Metropolis dynamics of an Ising chain with second-neighbour coupling

Each site of an infinite chain has a spin + or −. A configuration's weight has a factor 4 for each pair of equal neighbours, 3/2 for each equal pair at distance 2 and 2 for each + spin. Each site flips at the rate min(1, new weight/old weight). Bound the generator's gap Δ in equilibrium.

All bounds are rounded outwards (lower ones down, upper ones up), and net rates are rounded down. The percentage width comes from the printed bounds, as does the percentage after “at least”, which is rounded down.

Minus the generator is H = Σhᵢ, where hᵢ flips site i (the dot), and is a projector times the sum g of its two rates:
context | + → − | − → + | g
++·++ | 1/72 | 1 | 73/72
++·+− −+·++ | 1/32 | 1 | 33/32
++·−+ +−·++ | 2/9 | 1 | 11/9
++·−− +−·+− −+·−+ −−·++ | 1/2 | 1 | 3/2
+−·−+ | 1 | 9/32 | 41/32
+−·−− −−·−+ | 1 | 1/8 | 9/8
−+·+− | 9/128 | 1 | 137/128
−+·−− −−·+− | 1 | 8/9 | 17/9
−−·−− | 1 | 1/18 | 19/18

Path coupling gives Δ ≥ κ if a one-site difference between two copies always heals faster, by κ, than it spreads. It spreads to a neighbour at the difference of that neighbour's two flip rates. The worst contexts, one for each net rate:
context | healing rate | spreading rates at offsets −2,−1,1,2 | net
−−++·−−−− | 3/2 | 1/2, 119/128, 7/8, 5/72 | −0.875
−+−−·−−+− | 19/18 | 1/9, 7/8, 7/8, 1/9 | −11/12
+−−−·−−+− | 19/18 | 5/32, 5/6, 7/8, 1/9 | −265/288
+−−−·−−−+ | 19/18 | 5/32, 5/6, 5/6, 5/32 | −133/144
+−−−·++−− | 3/2 | 5/32, 7/8, 119/128, 1/2 | −123/128
So it fails.

On 2 free sites (in parentheses) between fixed ones, the slowest blocks of H are
+−(++,+−,−+,−−)+− (and 1 more with this spectrum): [[337,−81,−256,0], [−1152,2304,0,−1152], [−1152,0,2304,−1152], [0,−324,−1024,1348]]/1152, eigenvalues 0, 0.639, 2, 2.82
+−(++,+−,−+,−−)−+: [[8,−4,−4,0], [−8,16,0,−8], [−8,0,16,−8], [0,−1,−1,2]]/8, characteristic polynomial x(x − 2)(4x² − 13x + 6), eigenvalues 0, (13 − √73)/8, 2, (13 + √73)/8
+−(++,+−,−+,−−)−− (and 1 more with this spectrum): [[108,−72,−36,0], [−64,136,0,−72], [−72,0,144,−72], [0,−9,−4,13]]/72, characteristic polynomial x(1296x³ − 7218x² + 11683x − 4929), eigenvalues 0, 0.657, 1.96, 2.95
−−(++,+−,−+,−−)−−: [[36,−18,−18,0], [−16,34,0,−18], [−16,0,34,−18], [0,−1,−1,2]]/18, characteristic polynomial x(9x − 17)(81x² − 324x + 188), eigenvalues 0, (18 − 2√34)/9, 17/9, (18 + 2√34)/9

On 3 free sites, the slowest blocks of H are
+−(+++,++−,+−+,+−−,−++,−+−,−−+,−−−)−+: [[593,−256,−81,0,−256,0,0,0], [−1152,2880,0,−1152,0,−576,0,0], [−1152,0,3456,−1152,0,0,−1152,0], [0,−1024,−324,2500,0,0,0,−1152], [−1152,0,0,0,2880,−576,−1152,0], [0,−1152,0,0,−1152,3456,0,−1152], [0,0,−324,0,−1024,0,2500,−1152], [0,0,0,−144,0,−64,−144,352]]/1152, eigenvalues 0, 0.291, 1.38, 1.41, 2.27, …
+−(+++,++−,+−+,+−−,−++,−+−,−−+,−−−)−− (and 1 more with this spectrum): [[913,−576,−81,0,−256,0,0,0], [−1152,2880,0,−1152,0,−576,0,0], [−1152,0,3456,−1152,0,0,−1152,0], [0,−1024,−144,2320,0,0,0,−1152], [−1152,0,0,0,3456,−1152,−1152,0], [0,−1152,0,0,−1024,3328,0,−1152], [0,0,−324,0,−1024,0,2500,−1152], [0,0,0,−144,0,−64,−64,272]]/1152, eigenvalues 0, 0.346, 1.42, 1.51, 2.23, …

The transfer matrix on ++, +−, −+, −− is [[24,2,0,0], [0,0,6,8], [16,3,0,0], [0,0,4,12]]/2. From 2x⁴ − 36x³ + 135x² + 90x − 200 = 0 its top eigenvalue is 12.24, with left vector (1, 0.08537, 0.02987, 0.05473) and right (1, 0.2390, 0.6829, 0.2189). Unrounded, these give P(+++) = 0.93132, P(++−) = 0.01855, P(+−+) = 0.01357, P(+−−) = 0.00580, P(−++) = 0.01855, P(−+−) = 0.00083, P(−−+) = 0.00580, P(−−−) = 0.00558.

Upper bounds. A test function Σₓe^(ikx)uₓ gives Δ ≤ f/S, its Dirichlet form over its variance, per site. Below, [w] is 1 where the string w occurs and 0 elsewhere. For u = spin at k = 0, f sums probability × rate × |change|² over one direction of each move that contributes: +(−→+)+ 0.01357 × 1 × 4; ++(−→+)− 0.005553 × 1 × 4; −+(−→+)−+ 0.0001268 × 1 × 4; −+(−→+)−− 0.0001220 × 8/9 × 4; +−(−→+)+ 0.002958 × 1 × 4; +−(−→+)−+ 0.001450 × 9/32 × 4; +−(−→+)−− 0.001394 × 1/8 × 4; −−(−→+)++ 0.002722 × 1 × 4; −−(−→+)+− 0.0001220 × 8/9 × 4; −−(−→+)−+ 0.001394 × 1/8 × 4; −−(−→+)−− 0.001341 × 1/18 × 4. S is the Fourier sum of the covariances at all distances, and both come from unrounded values. The best few distinct bounds from each length of string, with k the best multiple of π/2 or π/3 for each u:
u | mean | covariance at distance 0, 1, … | k | S | f | Δ ≤
spin | 0.938 | 0.119, 0.0417, 0.0219 | 0 | 0.2883 | 0.1039 | 0.361
[++] | 0.950 | 0.0476, 0.0291, 0.0109 | 0 | 0.1491 | 0.06587 | 0.442
[−−] | 0.0114 | 0.0113, 0.00545, 0.00261 | 0 | 0.0324 | 0.0149 | 0.460
[+++] | 0.931 | 0.0640, 0.0458, 0.0280 | 0 | 0.2531 | 0.1275 | 0.504
[−−−] | 0.00558 | 0.00555, 0.00270, 0.00131 | 0 | 0.01605 | 0.008134 | 0.507
[−−−−] | 0.00274 | 0.00273, 0.00133, 0.000650, 0.000315 | 0 | 0.00792 | 0.00434 | 0.548
Optimizing u on 3, 4, 5, 7, 9 sites (4, 8, 16, 64, 256 parameters, 0.4 s) gives Δ ≤ 0.334, 0.322, 0.315, 0.308, 0.306 at k = 0.

Lower bounds. Let εₘ be the least nonzero level of m consecutive terms with the worst fixed boundary. Terms more than 2 apart commute, so their products are ≥ 0, and ‖h‖ ≤ 17/9. Squaring the block and adding its translates, as Knabe did, then gives Δ ≥ (mεₘ − 2² × 17/9)/(m − 2), which no length below makes positive. More flexibly, a semidefinite program makes Σᵢⱼhᵢhⱼ/(m − |i − j|) − γΣhᵢ/m + Y⊗1 − 1⊗Y ≥ 0 on the block, where Y acts on the excited states of m − 1 terms, within each class of strings that they connect. Over all translates Y cancels and only distant products are missing, so H² ≥ γH and Δ ≥ γ.
m | largest matrix | εₘ ≥ | that boundary | unknowns in Y | γ | seconds
3 | 8 | 0.2913 | +−…−+ | 96 | fails (≈ −0.015) | 0.04
4 | 16 | 0.1975 | +−…−+ | 448 | 0.0628 | 0.1
5 | 32 | 0.1619 | +−…−+ | 1920 | 0.116 | 2
6 | 64 | 0.1461 | −−…−− | 7936 | 0.160 | 84
7 | 128 | 0.1362 | −−…−− | – | not run | 0.1
8 | 256 | 0.1360 | −−…−− | – | not run | 0.7

What mattered at m = 5. Each version of that inequality is limited by a worst block state (uncertified), whose products at distance 0, 1, … add up to about the best γ, in units of its energy. With Y = 0 it has 11, 23, 32, 23, 11% of its energy on successive terms (averaged over degenerate states), whereas Y forces equal shares.
version | % of its energy in the leading contexts | products by distance | γ
Y = 0 | −−·−−: 20, ++·−−: 17, −−·++: 17, −+·−−: 10, the rest: 36 | 1.404, −1.358, −0.256, 0.016, 0.002 | none
no products beyond distance 2 | −−·−−: 27, ++·−−: 20, −−·++: 20, −+·−−: 9, the rest: 24 | 1.403, −1.182, −0.228 | none
full | ++·−−: 23, −−·++: 23, −−·−−: 21, −+·−−: 7, the rest: 26 | 1.394, −1.157, −0.189, 0.044, 0.025 | 0.116

So 0.160 ≤ Δ ≤ 0.306, a width of 48% of the upper bound. The level ε₈ ≤ 0.1361, with 3, 9, 17, 21, 21, 17, 9, 3% of its energy on successive terms, lies at least 14% below Δ: the ends put it inside the bulk gap.